Order of two Bloch levels at Γ in a rectangular lattice with plane group p2gg

A particle in the infinite continuum has H = −∇² + V, with

V = −5 C₁ + 2.5 C₂
C₁ = sin 2x sin y
C₂ = sin x sin 2y

The coordinates are the phases bᵢ·r of the cell's reciprocal basis, so ∇² = ∂x² + 1.5∂y², with energies in units of ħ²b₁²/2m. Reciprocal vectors G = (h, j) have integer entries, and |G|² = h² + 1.5j².

At Bloch vector k = (0, 0), sector A is odd under (x, y) → (−x + π, y + π) and (x + π, −y + π). Sector B is even under (−x + π, y + π), and odd under (x + π, −y + π). Bound their lowest levels, E_A and E_B, and Δ = E_B − E_A.

Bounds are rounded outwards (lower ones down, upper ones up). Percentages and bounds on Δ come from the printed numbers.

Term by term V ≥ −(5×1 + 2.5×1) = −7.5, and subdividing the cell proves V ≥ v = −5.94.

Sector A has symmetrized waves of kinetic energy 1, 1.5, 2.5, …, of which eleven are needed.

function | kinetic energy t | mean square
f₁ = cos x | 1 | 1/2
f₂ = cos y | 1.5 | 1/2
f₃ = sin x sin y | 2.5 | 1/4
f₄ = cos 2x cos y | 5.5 | 1/4
f₅ = cos x cos 2y | 7 | 1/4
f₆ = cos 3x | 9 | 1/2
f₇ = sin 2x sin 2y | 10 | 1/4
f₈ = sin 3x sin y | 10.5 | 1/4
f₉ = cos 3y | 13.5 | 1/2
f₁₀ = cos 3x cos 2y | 15 | 1/4
f₁₁ = cos 2x cos 3y | 17.5 | 1/4

C₁f₁ = (1/2) f₃ + (1/2) f₈
C₂f₁ = (1/2) f₇
Vf₁ = −2.5 f₃ + 1.25 f₇ − 2.5 f₈
C₁f₃ = (1/4) f₁ − (1/4) f₅ − (1/4) f₆ + (1/4) f₁₀
C₂f₃ = (1/4) f₂ − (1/4) f₄ − (1/4) f₉ + (1/4) f₁₁
Vf₃ = −1.25 f₁ + 0.625 f₂ − 0.625 f₄ + 1.25 f₅ + 1.25 f₆ − 0.625 f₉ − 1.25 f₁₀ + 0.625 f₁₁

So f₁ has energy θ = 1, and squared couplings (after normalization) w₃ = 2.5²/2 = 3.125, w₇ = 1.25²/2 = 0.78125 and w₈ = 2.5²/2 = 3.125. Orthogonal to f₁ and f₃, H ≥ t + v ≥ 1.5 − 5.94 = −4.44. So E = −4.59 is a lower bound if the Schur complement of H − E on f₁ and f₃ is nonnegative. Each other function lowers that by at most the product of its couplings over t + v − E, which leaves 1/2 × [[a, b], [b, c]], with
a = 5.59 − 0.78125/8.65 − 3.125/9.15 ≥ 5.158
c = 3.545 − 0.390625/0.15 − 0.1953125/4.15 − 0.78125/5.65 − 1.5625/7.65 − 0.390625/12.15 − 0.78125/13.65 − 0.1953125/16.15 ≥ 0.449
b = −1.25
As a > 0 and ac ≥ b², E_A ≥ −4.59. From above, f₁ + u f₃ has energy (1 − 2.5 u + 1.25 u²)/(1 + 0.5 u²), and u = 0.94 gives E_A ≤ −0.17.

Sector B starts at t = 1, 2.5, 5.5, …, of which ten are needed.

function | t | mean square
g₁ = sin x | 1 | 1/2
g₂ = cos x sin y | 2.5 | 1/4
g₃ = sin 2x cos y | 5.5 | 1/4
g₄ = sin 2y | 6 | 1/2
g₅ = sin x cos 2y | 7 | 1/4
g₆ = sin 3x | 9 | 1/2
g₇ = cos 2x sin 2y | 10 | 1/4
g₈ = cos 3x sin y | 10.5 | 1/4
g₉ = sin 3x cos 2y | 15 | 1/4
g₁₀ = sin 2x cos 3y | 17.5 | 1/4

C₁g₁ = (1/2) g₂ − (1/2) g₈
C₂g₁ = (1/2) g₄ − (1/2) g₇
Vg₁ = −2.5 g₂ + 1.25 g₄ − 1.25 g₇ + 2.5 g₈
C₁g₂ = (1/4) g₁ − (1/4) g₅ + (1/4) g₆ − (1/4) g₉
C₂g₂ = (1/4) g₃ − (1/4) g₁₀
Vg₂ = −1.25 g₁ + 0.625 g₃ + 1.25 g₅ − 1.25 g₆ + 1.25 g₉ − 0.625 g₁₀

Here θ = 1, and w₂ = 2.5²/2 = 3.125, w₄ = 1.25² = 1.5625, w₇ = 1.25²/2 = 0.78125 and w₈ = 2.5²/2 = 3.125. Keeping g₁ and g₂, with E = −1.74 below 5.5 − 5.94:
a = 2.74 − 1.5625/1.8 − 0.78125/5.8 − 3.125/6.3 ≥ 1.241
c = 2.12 − 0.1953125/1.3 − 0.78125/2.8 − 1.5625/4.8 − 0.78125/10.8 − 0.1953125/13.3 ≥ 1.278
b = −1.25
As a > 0 and ac ≥ b², E_B ≥ −1.74. From above, g₁ + u g₂ has energy (1 − 2.5 u + 1.25 u²)/(1 + 0.5 u²), and u = 0.94 gives E_B ≤ −0.17.

So far −1.57 ≤ Δ ≤ 4.42, which leaves the order open. Now let P project on a sector's n functions of least kinetic energy, listed above or not. Ritz's upper bound ignores the rest. Schur's lower bound keeps the couplings to them, but lowers V to −5.94 among them. Aronszajn's lowers W = V + 5.94 ≥ 0 to WP(PWP)⁻¹PW, and also bounds the second level, which Temple's inequality needs.

sector | n | Ritz (upper) | Schur | Aronszajn | Temple | (upper − best lower)/splitting | time
A | 1 | 1.00 | −4.45 | −4.45 | no bound | 2.3×10⁴% | 4 ms
A | 3 | −0.31 | −1.57 | −1.29 | no bound | 4128% | 4 ms
A | 7 | −0.68 | −1.16 | −1.08 | −2.59 | 1685% | 4 ms
A | 17 | −0.9255 | −0.9345 | −0.9339 | −1.0269 | 35% | 5 ms
A | 38 | −0.9329073 | −0.9329143 | −0.9329141 | −0.9330988 | 0.029% | 6 ms
A | 84 | −0.93291365 | −0.93291366 | −0.93291366 | −0.93291366 | 4.2×10⁻⁵% | 14 ms
B | 1 | 1.00 | −4.17 | −3.61 | no bound | 1.9×10⁴% | 4 ms
B | 3 | −0.19 | −1.92 | −1.42 | −13.06 | 5180% | 3 ms
B | 7 | −0.60 | −1.16 | −1.06 | −1.76 | 1937% | 3 ms
B | 17 | −0.9051 | −0.9102 | −0.9100 | −0.9392 | 21% | 4 ms
B | 38 | −0.9091672 | −0.9091709 | −0.9091708 | −0.9092252 | 0.015% | 5 ms
B | 84 | −0.90917051 | −0.90917052 | −0.90917052 | −0.90917052 | 4.2×10⁻⁵% | 14 ms

Hence 0.02374313 ≤ Δ ≤ 0.02374315, and A is lower. Among all the levels at this k (uncertified), E_A is band 2 and E_B is band 3.

First-order perturbation theory gives Δ = 0, missing the splitting. Second order gives 1 − 3.125/1.5 − 0.78125/9 − 3.125/9.5 ≈ −1.4991 for A, which is provably too low, by about 2385% of |Δ|. For B it gives 1 − 3.125/1.5 − 1.5625/5 − 0.78125/9 − 3.125/9.5 ≈ −1.8116, which is provably too low, by about 3801% of |Δ|.

Against E_A ≈ −0.933, at n = 7 the Ritz value, −0.681, is 0.252 too high and the Schur bound, −1.151, is 0.218 too low. The omitted part of the state has mean kinetic energy 12 and mean potential −0.4 (uncertified), where the bound assumes −5.94. Giving every omitted function the least of their kinetic energies, 10.5, makes the Schur bound −1.253, which multiplies its error by 1.5. Using the floor −7.5 instead makes the Schur bound −1.296, which multiplies its error by 1.7.